Rabi model with a Kerr term: which of two sectors lies lower

A doublet (σz = ±1, σ₊ = σ₋† = |↑⟩⟨↓|) couples to an untruncated oscillator a. In units of a's quantum,
H = a†a + σz + 0.5a†²a² + (a + a†)(σ₊ + σ₋).
E₁ is the lowest energy among the states that H connects to |0,↓⟩ (no quanta), and E₂ the same for |0,↑⟩. Enclose E₂ − E₁.

Bounds are rounded outwards (lower ones down, upper ones up), and pivots are rounded down. Gaps come from the printed numbers.

First sector. aσ₊ annihilates |0,↓⟩, and a†σ₊ and a†σ₋ alternately generate |0,↓⟩, |1,↑⟩, |2,↓⟩, |3,↑⟩, |4,↓⟩, …. In this chain d(n) = ⟨n|H|n⟩ and β(n) = ⟨n−1|H|n⟩², counting sites from 0.
|2j,↓⟩: d(2j) = 2j − 1 + 0.5(2j)(2j−1) = 2j² + j − 1, β(2j) = 2j.
|2j+1,↑⟩: d(2j+1) = (2j+1) + 1 + 0.5(2j+1)(2j) = 2j² + 3j + 2, β(2j+1) = 2j+1.
Thus d = −1, 2, 2, 7, 9, 16, 20, 29, … and β = 0, 1, 2, 3, 4, 5, 6, 7, ….

Second sector. aσ₋ annihilates |0,↑⟩, and a†σ₋ and a†σ₊ alternately generate |0,↑⟩, |1,↓⟩, |2,↑⟩, |3,↓⟩, |4,↑⟩, ….
|2j,↑⟩: d(2j) = 2j + 1 + 0.5(2j)(2j−1) = 2j² + j + 1, β(2j) = 2j.
|2j+1,↓⟩: d(2j+1) = (2j+1) − 1 + 0.5(2j+1)(2j) = 2j² + 3j, β(2j+1) = 2j+1.
Thus d = 1, 0, 4, 5, 11, 14, 22, 27, … and β = 0, 1, 2, 3, 4, 5, 6, 7, ….

In the first sector, ψ = (50, −18, 9, −2) has Σψ² = 2909 and Σdψ² = −2500 + 648 + 162 + 28 = −1662, and the links subtract 2(900√1 + 162√2 + 18√3) ≥ 2320.5, so ⟨H⟩ ≤ (−1662 − 2320.5)/2909 ≤ −1.369. For any weight q > 0, a link can lower the energy by at most qψ(n)² + (β/q)ψ(n−1)², by a completed square. So H ≥ diag R, with R(n) = d(n) − q(n) − β(n+1)/q(n+1) and q(0) = 0. In the second sector, q(2j) = 1.6(2j) and q(2j+1) = 1.6(2j+1) give
R(2j) = 2j² + j + 1 − 1.6(2j) − 0.625 = 2j² − 2.2j + 0.375,
R(2j+1) = 2j² + 3j − 1.6(2j+1) − 0.625 = 2j² − 0.2j − 2.225.
Beyond site 3, R(n) ≥ R(4) = 3.975 ≥ x = −0.965, so there the pivots of H − x, eliminated inwards by p(n) = d(n) − x − β(n+1)/p(n+1), are at least q(n). From q(4) = 6.4, rounding down:
p(3): 5.965 − 4/6.4 → 5.34
p(2): 4.965 − 3/5.34 → 4.403
p(1): 0.965 − 2/4.403 → 0.51
p(0): 1.965 − 1/0.51 → 0.004
All are positive, so E₂ ≥ −0.965 > −1.369 ≥ E₁.

Conversely, for E₂, ψ = (26, −50, 16, −5) has Σψ² = 3457 and Σdψ² = 676 + 1024 + 125 = 1825, and the links subtract 2(1300√1 + 800√2 + 80√3) ≥ 5139.8, so ⟨H⟩ ≤ (1825 − 5139.8)/3457 ≤ −0.958. For E₁, q(2j) = 2(2j) and q(2j+1) = 2(2j+1) give
R(2j) = 2j² + j − 1 − 2(2j) − 0.5 = 2j² − 3j − 1.5,
R(2j+1) = 2j² + 3j + 2 − 2(2j+1) − 0.5 = 2j² − j − 0.5.
Beyond site 3, R(n) ≥ R(4) = 0.5 ≥ x = −1.372, and from q(4) = 8:
p(3): 8.372 − 4/8 → 7.872
p(2): 3.372 − 3/7.872 → 2.99
p(1): 3.372 − 2/2.99 → 2.703
p(0): 0.372 − 1/2.703 → 0.002
Hence 0.404 ≤ E₂ − E₁ ≤ −0.958 + 1.372 = 0.414.

With more digits, and the two gaps' sum relative to the splitting of about 0.409:
last site kept | E₁ | E₂ | both gaps/splitting | decided | time
1 | [−2.50, −1.30] | [−1.11, −0.61] | 4.2 | yes | 7 ms
2 | [−1.374, −1.361] | [−0.969, −0.925] | 0.14 | yes | 7 ms
3 | [−1.37022, −1.36962] | [−0.9637, −0.9592] | 0.012 | yes | 6 ms
4 | [−1.370100, −1.370075] | [−0.96160, −0.96146] | 4.0e-4 | yes | 6 ms
5 | [−1.37008978, −1.37008936] | [−0.9615329, −0.9615298] | 8.6e-6 | yes | 7 ms
So 0.4085564 ≤ E₂ − E₁ ≤ 0.4085600 from the last row, against 1 without the coupling. The last row's upper states have ⟨a†a⟩ ≈ 0.173 and ⟨σz⟩ ≈ −0.763, against ⟨a†a⟩ ≈ 0.900 and ⟨σz⟩ ≈ −0.472 (uncertified).

With the couplings scaled by λ:
λ | E₂ − E₁
0.25 | [0.932, 0.933]
0.5 | [0.774, 0.775]
0.75 | [0.588, 0.589]
1 | [0.408, 0.409]
1.25 | [0.255, 0.256]
1.5 | [0.140, 0.141]
2 | [0.0170, 0.0171]